Ground-state bootstrap of coupled anharmonic modes

On the whole of ℝ², with ħ = 1, H = ½(p_x² + p_y²) + V and
  V = −x² + 0.5x⁴ + 0.5y² + 0.1y⁴ − 0.5x²y.
Bound the ground energy E₀ on both sides.

Bounds, including derived ones, are rounded outwards (lower ones down, upper ones up). Widths and growth factors come from the printed numbers, and keep two significant digits.

The ground state is invariant under x → −x. The partial derivatives of V are
  V_x = 2x³ − xy − 2x
  V_y = 0.4y³ − 0.5x² + y
Stationarity, ⟨[H, O]⟩ = 0, gives
  O = xp_x: ⟨p_x²⟩ = 2⟨x⁴⟩ − ⟨x²y⟩ − 2⟨x²⟩
  O = yp_y: ⟨p_y²⟩ = 0.4⟨y⁴⟩ − 0.5⟨x²y⟩ + ⟨y²⟩
  O = p_y: 0.4⟨y³⟩ − 0.5⟨x²⟩ + ⟨y⟩ = 0
So E₀ = ⟨ε⟩, with ε = 1.5x⁴ + 0.3y⁴ − 1.25x²y − 2x² + y².

Every state has ⟨O†O⟩ ≥ 0, and the ground state also has ⟨O†[H, O]⟩ ≥ 0, as O cannot lower its energy. For O = ∂_x + W, with a polynomial W, these are ⟨P⟩ ≥ 0 and ⟨N⟩ ≥ 0, where
  P = xV_x + W² − W_x, N = ½V_xx − 2WV_x + 0.5|∇W|², and likewise in the other variables.

From below:
  O = ∂_x + 0.4x: P₁ = 2x⁴ − x²y − 1.84x² − 0.4
  O = ∂_y + 1.1y − 0.4x² + 0.1y²: P₂ = 0.16x⁴ − 0.08x²y² + 0.41y⁴ − 1.38x²y + 0.22y³ + 2.21y² − 0.2y − 1.1
  ε − 0.5P₁ − 0.5P₂ = 0.42x⁴ + 0.04x²y² + 0.095y⁴ − 0.06x²y − 0.11y³ − 1.08x² − 0.105y² + 0.1y + 0.75
This equals 0 + vᵀGv, where the positive pivots of G's Gaussian elimination show that it is a sum of squares:
  v = (y², x², y, 1), G = [0.095, 0.02, −0.055, −0.08; 0.02, 0.42, −0.03, −0.54; −0.055, −0.03, 0.055, 0.05; −0.08, −0.54, 0.05, 0.75], pivots ≈ 0.095, 0.42, 0.022, 0.0074
Hence E₀ ≥ 0.

From above:
  O = ∂_x + 2.2x: N₃ = −8.8x⁴ + 4.4x²y + 11.8x² − 0.5y + 1.42
  O = ∂_y + 1.5y: N₄ = −1.2y⁴ + 1.5x²y − 2.4y² + 1.625
  −ε − 0.171N₃ − 0.349N₄ − 0.066V_y = 0.0048x⁴ + 0.1188y⁴ − 0.0259x²y − 0.0264y³ + 0.0152x² − 0.1624y² + 0.0195y − 0.809945
This equals −0.88 + Σ vᵀGv:
  v = (y², x², y, 1), G = [0.1188, −0.0065, −0.0132, −0.084; −0.0065, 0.0048, −0.00195, 0.0021; −0.0132, −0.00195, 0.0056, 0.00975; −0.084, 0.0021, 0.00975, 0.070055], pivots ≈ 0.12, 0.0044, 0.0025, 0.0088
  v = (xy, x), G = [0.013, −0.011; −0.011, 0.011], pivots ≈ 0.013, 0.0017
Hence E₀ ≤ 0.88.

Give weight 1 to x and y and weight 2 to each momentum. Both conditions, for all O up to a total weight, and stationarity, for products of two such O, form a semidefinite program in the moments. Its least and greatest ⟨H⟩ bound E₀, and its duals are checked exactly. The width between the bounds is relative to the zero-point energy, E₀ − min V ≈ 1.23.

constraints | free moments | lower | upper | width | seconds
⟨V⟩ with position moments only | 8 | −0.6527 | none | — | 0.02
weight 2, without ⟨O†[H, O]⟩ ≥ 0 | 7 | 0.02 | none | — | 0.03
weight 2 (8 operators) | 10 | 0.02 | 0.85 | 0.67 | 0.04
weight 3 (16 operators) | 20 | 0.559 | 0.73 | 0.14 | 0.07
weight 4 (30 operators) | 30 | 0.57852 | 0.5942 | 0.013 | 0.2
weight 5 (50 operators) | 48 | 0.5786834 | 0.578735 | 4.2×10⁻⁵ | 0.7
weight 6 (80 operators) | 65 | 0.57868523 | 0.57868531 | 6.5×10⁻⁸ | 3

Trial states give E₀ ≤ 0.595 (Hartree product) and E₀ ≤ 0.57868526 (44 oscillator states a variable). The bootstrap's upper bound passes the first at weight 4.

With constraints left out at weight 5, each bound's distance from the opposite end of the best interval, [0.57868523, 0.57868526], grows by the factor in brackets:

restriction | lower | upper
momenta appear in no product | 0.555 (×13000) | 0.80 (×4400)
no product of two momenta | 0.57846 (×120) | 0.5880 (×190)
⟨O†O⟩ only without momenta | 0.57825 (×230) | 0.5802 (×30)
⟨O†O⟩ only to weight 4 | 0.578661 (×13) | 0.57925 (×11)
no O of weight 5 acts on x | 0.578592 (×50) | 0.592 (×270)

The same constraints bound other means. The further columns are uncertified.

mean of | certified at weight 5 | a loose optimum at weight 2, without ⟨O†[H, O]⟩ ≥ 0 | Hartree product state
y | [0.22436, 0.22439] | 0.41 | 0.22
x² | [0.67182, 0.67189] | 1.279 | 0.65
y² | [0.47000, 0.47002] | 0.59 | 0.46
x²y² | [0.35164, 0.35169] | 0.76 | 0.30
x⁴ | [1.02486, 1.02499] | 1.636 | 0.97
p_x² | [0.48875, 0.48886] | 0.20 | 0.48

The loose optimum has ⟨x⁴⟩/⟨x²⟩² = 1.00, as if |x| took a single value, while the true ratio is in [2.270, 2.271]. The variance of x is at least 0.671, so the dipole sum rule makes its polarizability at least 4 × 0.671² ≥ 1.800. The harmonic approximation min V + ½Σω, with min V ≈ −0.653 and ω ≈ 1.04, 2.34, gives 1.037, which is provably too high.